A renormalized lower bound for the spin-1 XYZ chain with rhombic anisotropy

Each site n ∈ ℤ has a spin Sₙ of length 1 (ħ = 1), and

H = Σₙ [SˣₙSˣₙ₊₁ + 0.75 SʸₙSʸₙ₊₁ + 2 SᶻₙSᶻₙ₊₁ − [(Sˣₙ)² − (Sʸₙ)²]].

Bound the ground-state energy per site, e, by consistent marginals that a matrix-product tensor compresses.

Bounds are rounded outwards (lower ones down, upper ones up). Gaps come from the printed numbers.

Turning every second spin by π about y makes the summand −SˣₙSˣₙ₊₁ + 0.75 SʸₙSʸₙ₊₁ − 2 SᶻₙSᶻₙ₊₁ − (Sˣₙ)² + (Sʸₙ)², and all below is in that frame. Take the matrix-product state with A(+) = [[8, 0], [0, 1]], A(0) = [[0, 3], [3, 0]] and A(−) = [[1, 0], [0, 2]]. On the entries 11, 12, 22 of a symmetric M, its transfer map M → ΣAMAᵀ is [[65, 0, 9], [0, 19, 0], [9, 0, 5]], with leading eigenvalue 35 + 3√109 ≈ 66.32. Contracting with the fixed point [[0.872, 0], [0, 0.128]] (shown rounded) on both sides gives ⟨SˣₙSˣₙ₊₁⟩ = 0.1785, ⟨SʸₙSʸₙ₊₁⟩ = −0.1023, ⟨SᶻₙSᶻₙ₊₁⟩ = 0.8834, ⟨(Sˣₙ)²⟩ = 0.6382 and ⟨(Sʸₙ)²⟩ = 0.4008, so e ≤ −2.2594. Bond dimension χ = 32 gives e ≤ −2.27322. The best product state found has −2.12500, which puts the correlation energy at about 0.14822. Gaps to −2.27322, in brackets below, are fractions of that.

Minimizing the energy over density matrices of a window whose left and right marginals agree gives e ≥ −2.792 on 2 sites (350%), −2.403 on 3 (88%), −2.329 on 4 (38%) and −2.299 on 5 (17%), the last in 2 s.

Beyond four sites, keep only ω = (1⊗W⊗1)ρ(1⊗W⊗1)ᵀ, of side 9χ², where W sends the inner spins to the product of their matrices: ++ → [[64, 0], [0, 1]], +0 → [[0, 24], [3, 0]], +− → [[8, 0], [0, 2]], 0+ → [[0, 3], [24, 0]], 00 → [[9, 0], [0, 9]], 0− → [[0, 6], [3, 0]], −+ → [[8, 0], [0, 2]], −0 → [[0, 3], [6, 0]], −− → [[1, 0], [0, 4]], and so on. If R and L multiply in one more spin's matrix on the right and on the left, the next length's ω′ ⪰ 0 has tr_right ω′ = (1⊗R)ω(1⊗R)ᵀ and tr_left ω′ = (L⊗1)ω(L⊗1)ᵀ. The state is also averaged over the rotation by π about z and the rotation by π about x, which the four-site ρ must respect. The true state meets all these conditions whatever the tensor, so each entry below is a lower bound on e. A column ends when it stalls, closes the gap or grows costly.

sites | side of ρ | the tensor above | a χ = 3 tensor with energy −2.27284
6 | 729 | −2.288 (10%), 0.3 s | −2.286 (8.6%), 3 s
8 | 6561 | −2.2832 (6.7%), 0.4 s | −2.2770 (2.6%), 5 s
12 | 3¹² | −2.2826 (6.3%), 0.8 s | −2.27403 (0.55%), 13 s
16 | 3¹⁶ | −2.2826 (6.3%), 1 s | −2.27373 (0.34%), 17 s
24 | 3²⁴ | not run | −2.27368 (0.31%), 38 s

Compression leaves a gap of 0.00046 at best in this table, 56 times smaller than the 0.02578 of five full sites. A random χ = 2 tensor gives −2.284 (7.3%) on 12 sites. Altogether −2.27368 ≤ e ≤ −2.27322. The lower bound comes from the table's entry for 24 sites and χ = 3, and the upper from the state with χ = 32, by separate certificates that are not printed.

uncertified mean, in the turned frame | optimum on 24 sites, χ = 3 | a trial state of large χ
SˣₙSˣₙ₊₁ | 0.2213 | 0.2189
SʸₙSʸₙ₊₁ | −0.1181 | −0.1171
SᶻₙSᶻₙ₊₁ | 0.8417 | 0.8435
(Sˣₙ)² | 0.6668 | 0.6659
(Sʸₙ)² | 0.3864 | 0.3864